Local energies for atoms coupled to cavities on a triangle with a tail

The bonds ⟨ij⟩ are 1–2, 1–3, 2–3, 3–4. N bosonic excitations hop by −Σ t(bᵢ†bⱼ + bⱼ†bᵢ). On site 4 a two-level atom holds at most one, at energy δ, and elsewhere a cavity holds any number, at energy 0. Enclose the lowest eigenvalue E₀ for
  (a) N = 3; t = 3; δ = −2
  (b) N = 3; t = 1 on 1–2 and 3 elsewhere; δ = 4

Bounds are rounded outwards (lower ones down, upper ones up). Percentages come from the rounded numbers as printed.

(a) Use the symmetric wavefunction ψ of the N positions, labelled by the sites' occupations. A hop from a site with n bosons then carries a factor n. No off-diagonal element is positive, so by Perron–Frobenius some ground state is nonnegative and has every symmetry. Up to the site permutation (1 2), the amplitudes (with their weights) are ψ₁ on 3000 (2), ψ₂ on 2100 (6), ψ₃ on 2010 (6), ψ₄ on 2001 (6), ψ₅ on 1110 (6), ψ₆ on 1101 (6), ψ₇ on 1020 (6), ψ₈ on 1011 (12), ψ₉ on 0030 (1), ψ₁₀ on 0021 (3). The weight w counts the configurations that share an amplitude, times N!/Π nᵢ!. H is symmetric for the squared norm Σ wψ², and ⟨H⟩ = Σ wψ(Hψ)/Σ wψ². On the amplitudes, H acts as
  (Hψ)₁ = −9ψ₂ − 9ψ₃
  (Hψ)₂ = −3ψ₁ − 6ψ₂ − 3ψ₃ − 6ψ₅
  (Hψ)₃ = −3ψ₁ − 3ψ₂ − 3ψ₄ − 6ψ₅ − 6ψ₇
  (Hψ)₄ = −3ψ₃ − 2ψ₄ − 6ψ₆ − 6ψ₈
  (Hψ)₅ = −6ψ₂ − 6ψ₃ − 3ψ₆ − 6ψ₇
  (Hψ)₆ = −6ψ₄ − 3ψ₅ − 2ψ₆ − 6ψ₈
  (Hψ)₇ = −6ψ₃ − 6ψ₅ − 3ψ₇ − 6ψ₈ − 3ψ₉
  (Hψ)₈ = −3ψ₄ − 3ψ₆ − 3ψ₇ − 5ψ₈ − 3ψ₁₀
  (Hψ)₉ = −18ψ₇ − 9ψ₁₀
  (Hψ)₁₀ = −12ψ₈ − 3ψ₉ − 2ψ₁₀
The row sums are −18, −18, −21, −17, −21, −17, −24, −17, −27, −17, so E₀ ≥ −27 (Gershgorin).

For any positive ψ, the lowest level is a weighted average of the entry-by-entry ratios Hψ/ψ, as the overlap of ψ with that nonnegative ground state shows. So the least ratio is a lower bound (Barta), while ⟨H⟩ is an upper bound. ψ = (3, 3, 4, 3, 4, 3, 5, 3, 6, 3) gives Hψ = (−63, −63, −81, −54, −81, −54, −99, −57, −117, −60), with ratios −21, −21, −20.25, −18, −20.25, −18, −19.8, −19, −19.5, −20. The least gives E₀ ≥ −21, and ⟨H⟩ = (−378 − 1134 − 1944 − 972 − 1944 − 972 − 2970 − 2052 − 702 − 540)/(18 + 54 + 96 + 54 + 96 + 54 + 150 + 108 + 36 + 27) = −216/11 ≤ −19.6363.

ψ = (9, 9, 11, 7, 11, 7, 13, 7, 16, 8) gives Hψ = (−180, −180, −219, −131, −219, −131, −261, −140, −306, −148), with ratios of about −20, −20, −19.91, −18.71, −19.91, −18.71, −20.08, −20, −19.125, −18.5. The least gives E₀ ≥ −261/13 ≥ −20.0770, and ⟨H⟩ = (−3240 − 9720 − 14454 − 5502 − 14454 − 5502 − 20358 − 11760 − 4896 − 3552)/(162 + 486 + 726 + 294 + 726 + 294 + 1014 + 588 + 256 + 192) ≤ −19.7209.

Hence −20.0770 ≤ E₀ ≤ −19.7209, a gap of 2.0% of the trial energy's depth below the best unsymmetrized configuration (at −2). Numerically (uncertified) E₀ ≈ −19.7435, so the lower bound has 94% of the slack.

(b) Now
  (Hψ)₁ = −3ψ₂ − 9ψ₃
  (Hψ)₂ = −ψ₁ − 2ψ₂ − 3ψ₃ − 6ψ₅
  (Hψ)₃ = −3ψ₁ − 3ψ₂ − 3ψ₄ − 2ψ₅ − 6ψ₇
  (Hψ)₄ = −3ψ₃ + 4ψ₄ − 2ψ₆ − 6ψ₈
  (Hψ)₅ = −6ψ₂ − 2ψ₃ − 3ψ₆ − 6ψ₇
  (Hψ)₆ = −2ψ₄ − 3ψ₅ + 4ψ₆ − 6ψ₈
  (Hψ)₇ = −6ψ₃ − 6ψ₅ − ψ₇ − 6ψ₈ − 3ψ₉
  (Hψ)₈ = −3ψ₄ − 3ψ₆ − 3ψ₇ + 3ψ₈ − 3ψ₁₀
  (Hψ)₉ = −18ψ₇ − 9ψ₁₀
  (Hψ)₁₀ = −12ψ₈ − 3ψ₉ + 4ψ₁₀
The row sums are −12, −12, −17, −7, −17, −7, −22, −9, −27, −11, so E₀ ≥ −27.

ψ = (2, 2, 3, 2, 3, 2, 4, 2, 6, 2) gives Hψ = (−33, −33, −48, −17, −48, −17, −70, −24, −90, −34), with ratios −16.5, −16.5, −16, −8.5, −16, −8.5, −17.5, −12, −15, −17. The least gives E₀ ≥ −35/2 = −17.5, and ⟨H⟩ = (−132 − 396 − 864 − 204 − 864 − 204 − 1680 − 576 − 540 − 204)/(8 + 24 + 54 + 24 + 54 + 24 + 96 + 48 + 36 + 12) = −1416/95 ≤ −14.9052.

ψ = (7, 7, 10, 4, 10, 4, 14, 5, 20, 6) gives Hψ = (−111, −111, −158, −52, −158, −52, −224, −69, −306, −96), with ratios of about −15.86, −15.86, −15.8, −13, −15.8, −13, −16, −13.8, −15.3, −16. The least gives E₀ ≥ −16, and ⟨H⟩ = (−1554 − 4662 − 9480 − 1248 − 9480 − 1248 − 18816 − 4140 − 6120 − 1728)/(98 + 294 + 600 + 96 + 600 + 96 + 1176 + 300 + 400 + 108) = −4873/314 ≤ −15.5191.

Hence −16 ≤ E₀ ≤ −15.5191, a gap of 3.1% of the trial energy's depth below the best unsymmetrized configuration (at 0). Numerically E₀ ≈ −15.5719, so the lower bound has 89% of the slack.